A sum of squares for six Majorana fermions with six couplings

The γᵢ are Hermitian, with γᵢγⱼ + γⱼγᵢ = 2δᵢⱼ, and act on 8 states, of both fermion parities. A string is a Hermitian product such as iγ₁γ₂, and squares to 1. Enclose the lowest eigenvalue E₀ of
  (a) H = −iγ₂γ₄ + 2γ₁γ₂γ₃γ₄ − 2γ₁γ₃γ₅γ₆ + 2γ₂γ₃γ₄γ₅ − 2γ₂γ₄γ₅γ₆ − γ₃γ₄γ₅γ₆
  (b) H = 3iγ₂γ₄ + 2γ₁γ₂γ₃γ₄ + 3γ₁γ₃γ₅γ₆ − γ₂γ₃γ₄γ₅ − 2γ₂γ₄γ₅γ₆ + 3γ₃γ₄γ₅γ₆
  (c) H = −iγ₂γ₄ + γ₁γ₂γ₃γ₄ + γ₁γ₃γ₅γ₆ + γ₂γ₃γ₄γ₅ + γ₂γ₄γ₅γ₆ + γ₃γ₄γ₅γ₆

Bounds are rounded outwards (lower ones down, upper ones up). Unless stated otherwise, percentages come from the rounded numbers as printed.

(a) Giving each term its own lowest eigenvalue, E₀ ≥ −10. The aim is to write the energy as a constant plus squares A†A, whose means cannot be negative. Take
  A₁ = 3γ₂γ₄γ₅γ₆ − γ₂γ₃ + 3iγ₅γ₆
    A₁†A₁ = 19 − 6γ₃γ₄γ₅γ₆ − 18iγ₂γ₄
  A₂ = 3 + 3γ₁γ₂γ₃γ₄ − 3γ₁γ₃γ₅γ₆ − γ₁γ₄ − 3γ₁γ₅
    A₂†A₂ = 37 + 18γ₁γ₂γ₃γ₄ − 18γ₁γ₃γ₅γ₆ − 18γ₂γ₄γ₅γ₆ + 18γ₂γ₃γ₄γ₅ − 6γ₃γ₄γ₅γ₆
Let W = A₁†A₁ + 2A₂†A₂, and compare it with the energy term by term:
operator | coefficient in W | in 18H
iγ₂γ₄ | −18 | −18
γ₁γ₂γ₃γ₄ | 2·18 = 36 | 36
γ₁γ₃γ₅γ₆ | 2·(−18) = −36 | −36
γ₂γ₃γ₄γ₅ | 2·18 = 36 | 36
γ₂γ₄γ₅γ₆ | 2·(−18) = −36 | −36
γ₃γ₄γ₅γ₆ | −6 + 2·(−6) = −18 | −18
1 | 19 + 2·37 = 93 | 0
So 18H = W − 93. As ⟨W⟩ ≥ 0, E₀ ≥ −31/6 ≥ −5.1667.

For an upper bound, start from the state with iγ₂γ₄ = iγ₁γ₆ = 1, iγ₃γ₅ = −1. With c = cos θ and s = sin θ, U = exp(iθG/2) has U†PU = cP + i·sPG if P anticommutes with G. Apply U for
  G = iγ₁γ₄, c₁ = 40/41, s₁ = −9/41
Only products of the fixed strings have nonzero means in the starting state, so ⟨iγ₂γ₄⟩ = ⟨γ₁γ₃γ₅γ₆⟩ = c₁ = 40/41, ⟨γ₁γ₂γ₃γ₄⟩ = ⟨γ₂γ₄γ₅γ₆⟩ = 0, ⟨γ₂γ₃γ₄γ₅⟩ = −c₁ = −40/41, ⟨γ₃γ₄γ₅γ₆⟩ = −s₁ = 9/41. This gives ⟨H⟩ = −40/41 − 2·(40/41) + 2·(−40/41) − 9/41 = −209/41 ≤ −5.0975.

Hence −5.1667 ≤ E₀ ≤ −5.0975, a gap of 1.4% of the trial energy's depth below the spectrum's mean (at 0). Numerically (uncertified) E₀ ≈ −5.1348, so the upper bound has 54% of the slack. Of the unrounded lower bound's slack in the ground state, in shares rounded to add up, the squares in turn hold 58%, 42%.

(b) Term by term, E₀ ≥ −14. Take
  A₁ = 2 + 4γ₁γ₂γ₃γ₄ − 2γ₁γ₃γ₅γ₆ + γ₁γ₅
    A₁†A₁ = 25 + 16γ₁γ₂γ₃γ₄ − 8γ₁γ₃γ₅γ₆ − 16γ₂γ₄γ₅γ₆ − 8γ₂γ₃γ₄γ₅
  A₂ = 4γ₁γ₂γ₃γ₄ + 8γ₂γ₄γ₅γ₆ + 3γ₂γ₃ − 3iγ₅γ₆
    A₂†A₂ = 98 + 64γ₁γ₃γ₅γ₆ − 24iγ₁γ₂γ₃γ₄γ₅γ₆ + 48γ₃γ₄γ₅γ₆ + 48iγ₂γ₄
Let W = 2A₁†A₁ + A₂†A₂:
operator | in W | in 16H
iγ₂γ₄ | 48 | 48
γ₁γ₂γ₃γ₄ | 2·16 = 32 | 32
γ₁γ₃γ₅γ₆ | 2·(−8) + 64 = 48 | 48
γ₂γ₃γ₄γ₅ | 2·(−8) = −16 | −16
γ₂γ₄γ₅γ₆ | 2·(−16) = −32 | −32
γ₃γ₄γ₅γ₆ | 48 | 48
iγ₁γ₂γ₃γ₄γ₅γ₆ | −24 | 0
1 | 2·25 + 98 = 148 | 0
So 16H = W − 148 + 24iγ₁γ₂γ₃γ₄γ₅γ₆. As ⟨W⟩ ≥ 0 and no string's mean exceeds 1 in size, E₀ ≥ (−148 − 24)/16 = −43/4 = −10.75.

For an upper bound, start from the state with iγ₁γ₃ = iγ₅γ₆ = 1, iγ₂γ₄ = −1. Apply U in turn for
  G = iγ₂γ₃, c₁ = 12/13, s₁ = −5/13
  G = iγ₃γ₆, c₂ = 40/41, s₂ = −9/41
Then ⟨iγ₂γ₄⟩ = ⟨γ₁γ₃γ₅γ₆⟩ = −c₁ = −12/13, ⟨γ₁γ₂γ₃γ₄⟩ = −c₂ = −40/41, ⟨γ₂γ₃γ₄γ₅⟩ = −c₁s₂ = 108/533, ⟨γ₂γ₄γ₅γ₆⟩ = c₁c₂ = 480/533, ⟨γ₃γ₄γ₅γ₆⟩ = s₁ = −5/13. This gives ⟨H⟩ = 3·(−12/13) + 2·(−40/41) + 3·(−12/13) − 108/533 − 2·(480/533) + 3·(−5/13) = −5675/533 ≤ −10.6472.

Hence −10.75 ≤ E₀ ≤ −10.6472, a gap of 0.97% of the trial energy's depth below the spectrum's mean (at 0). Numerically E₀ ≈ −10.6576, so the lower bound has 90% of the slack. The squares hold 77%, 23%, and the leftover terms 0%.

(c) Term by term, E₀ ≥ −6. Take
  A₁ = 2γ₁γ₂γ₃γ₄ + 4γ₁γ₃γ₅γ₆ − 6γ₂γ₃γ₄γ₅ + 7γ₂γ₄γ₅γ₆ + 2γ₂γ₃ − 2γ₁γ₅ + γ₂γ₆ − 5γ₃γ₆ − γ₁γ₂γ₄γ₆
    A₁†A₁ = 140 + 80γ₂γ₄γ₅γ₆ + 60γ₁γ₃γ₅γ₆ + 70γ₂γ₃γ₄γ₅ + 90γ₁γ₂γ₃γ₄ − 20γ₁γ₂γ₅γ₆ + 40γ₃γ₄γ₅γ₆
  A₂ = γ₁γ₂γ₃γ₄ + 5γ₂γ₄γ₅γ₆ + 2γ₂γ₃ + γ₁γ₄ + 4iγ₅γ₆
    A₂†A₂ = 47 + 10γ₁γ₃γ₅γ₆ + 8iγ₁γ₂γ₃γ₄γ₅γ₆ + 20γ₃γ₄γ₅γ₆ + 10γ₁γ₂γ₅γ₆ − 40iγ₂γ₄ − 4γ₁γ₂γ₃γ₄
Let W = A₁†A₁ + 2A₂†A₂:
operator | in W | in 80H
iγ₂γ₄ | 2·(−40) = −80 | −80
γ₁γ₂γ₃γ₄ | 90 + 2·(−4) = 82 | 80
γ₁γ₃γ₅γ₆ | 60 + 2·10 = 80 | 80
γ₂γ₃γ₄γ₅ | 70 | 80
γ₂γ₄γ₅γ₆ | 80 | 80
γ₃γ₄γ₅γ₆ | 40 + 2·20 = 80 | 80
γ₁γ₂γ₅γ₆ | −20 + 2·10 = 0 | 0
iγ₁γ₂γ₃γ₄γ₅γ₆ | 2·8 = 16 | 0
1 | 140 + 2·47 = 234 | 0
So 80H = W − 234 − 2γ₁γ₂γ₃γ₄ + 10γ₂γ₃γ₄γ₅ − 16iγ₁γ₂γ₃γ₄γ₅γ₆. Thus E₀ ≥ (−234 − 2 − 10 − 16)/80 = −3.275.

For an upper bound, start from the state with iγ₂γ₄ = 1, iγ₃γ₅ = iγ₁γ₆ = −1. Apply U for
  G = iγ₁γ₄, c₁ = 24/25, s₁ = −7/25
Then ⟨iγ₂γ₄⟩ = c₁ = 24/25, ⟨γ₁γ₂γ₃γ₄⟩ = ⟨γ₂γ₄γ₅γ₆⟩ = 0, ⟨γ₁γ₃γ₅γ₆⟩ = ⟨γ₂γ₃γ₄γ₅⟩ = −c₁ = −24/25, ⟨γ₃γ₄γ₅γ₆⟩ = s₁ = −7/25. This gives ⟨H⟩ = −24/25 − 24/25 − 24/25 − 7/25 = −3.16.

Hence −3.275 ≤ E₀ ≤ −3.16, a gap of 3.6% of the trial energy's depth below the spectrum's mean (at 0). Numerically E₀ ≈ −3.1951, so the lower bound has 69% of the slack. The squares hold 40%, 13%, and the leftover terms 47%.